Bound states of a waveguide link with two leads

· · · A → · ·
· · B C · · ·
↑ · D E F G H
I J K L · M ·
· N · O · · ·

The lettered columns are 1, 1, 1, 2, 3, 3 and 3 wide, and the rows, from the top, 3, 2, 3, 1 and 1 high. Each arrow continues its row or column to infinity. With hard walls, bound the eigenvalues λₙ of −∇² below the continuum.

Bounds are rounded outwards (lower ones down, upper ones up). Gaps and binding energies come from the printed numbers.

The leads are 1 and 3 wide, so the continuum's edge is π²/9 = 1.096623. Hersch's method gives each shared border its own number p, and adds p∫ψ² over that border to the energy on one side and −p∫ψ² on the other, which changes nothing in total. Each piece then separates into intervals with these Robin coefficients at their ends (∞ at walls), and λ₁ is at least the lowest piece's level. The table gives each interval's two coefficients and its ground state, with rounded constants and coordinates measured within the piece, and adds up the exact levels, each rounded down.

piece | x ends: ground state | y ends: ground state | level ≥
A | (∞, 0.51): sin(1.02x) | (−0.51, ∞): sinh(0.443(3−y)) | 1.035 − 0.197 = 0.838
B | (∞, −0.86): sin(0.639x) | (−0.16, ∞): sin(0.668(2−y)) | 0.408 + 0.445 = 0.853
C | (0.86, ∞): sin(1.11(2−x)) | (−0.62, 0.51): cosh(0.631(2−y) + 1.1) | 1.241 − 0.398 = 0.843
D | (∞, −0.75): sin(0.845x) | (0.29, 0.16): cos(0.363y − 0.67) | 0.713 + 0.131 = 0.844
E | (0.75, 0.45): cos(0.697x − 0.82) | (0.85, 0.62): cos(0.591y − 0.96) | 0.486 + 0.349 = 0.835
F | (−0.45, −0.08): cosh(0.511(3−x) − 0.16) | (∞, ∞): sin(πy/3) | −0.262 + 1.096 = 0.834
G | (0.08, 0.56): cos(0.389x − 0.20) | (1.08, ∞): sin(0.829(3−y)) | 0.151 + 0.687 = 0.838
H | (−0.56, ∞): sinh(0.510(3−x)) | (∞, ∞): sin(πy/3) | −0.260 + 1.096 = 0.836
I | (∞, −2.32): sinh(2.27x) | (∞, 3.01): sin(2.46y) | −5.158 + 6.036 = 0.878
J | (2.32, −2.28): sinh(2.28x + 2.4) | (3.02, ∞): sin(2.46(1−y)) | −5.197 + 6.043 = 0.846
K | (2.28, −1.11): sinh(0.998x + 0.47) | (∞, −0.29): sin(1.36y) | −0.996 + 1.851 = 0.855
L | (1.11, ∞): sin(1.17(2−x)) | (1.49, −0.85): sinh(0.721y + 0.53) | 1.359 − 0.520 = 0.839
M | (∞, ∞): sin(πx/3) | (∞, −1.08): sinh(0.494y) | 1.096 − 0.244 = 0.852
N | (∞, ∞): sin(πx) | (∞, −3.02): sinh(3.01y) | 9.869 − 9.032 = 0.837
O | (∞, ∞): sin(πx/2) | (∞, −1.49): sinh(1.27y) | 2.467 − 1.623 = 0.844

The lead at I, with p = −3.01, has π² − 3.01² ≥ 0.809 and the lead at A, with p = −0.51, has π²/9 − 0.51² ≥ 0.836. So λ₁ ≥ 0.809.

Cutting off a lead 1.5 widths down with a Robin wall of coefficient κ leaves a tail that costs at least its threshold minus κ². So λₙ is at least the smaller of that and the cut region's n-th level, which finite elements bound by Lehmann–Goerisch. The same functions, with tails that decay at the rate κ, give upper bounds. Binding is the edge minus the upper bound.

n | widest lead's κ | lower | upper | binding/edge | gap/binding
1 | 0.433 | 0.908955 | 0.909006 | 17.1% | 0.027%
2 | 0.2864 | 1.01449 | 1.01453 | 7.49% | 0.049%

Neumann cuts at the arrows' tails (Robin ones in narrower leads) leave level 3 at or above 1.361, so exactly two levels lie below the edge. The maps give the trial probabilities in percent (uncertified), with the sign of ψ, or ± where both signs matter.

n = 1, with under 1% in the leads:
 ·  ·  · <1  ·  ·  ·
 ·  ·  1  5  ·  ·  ·
 ·  ·  5 44 24 16  2
<1 <1 <1  2  ·  1  ·
 · <1  · <1  ·  ·  ·

n = 2, with under 1% in the leads:
  ·   ·   ·  <1   ·   ·   ·
  ·   ·  −1  −3   ·   ·   ·
  ·   ·  −2 −17  ±6 +56 +11
 <1  <1  <1  −1   ·  +3   ·
  ·  <1   ·  <1   ·   ·   ·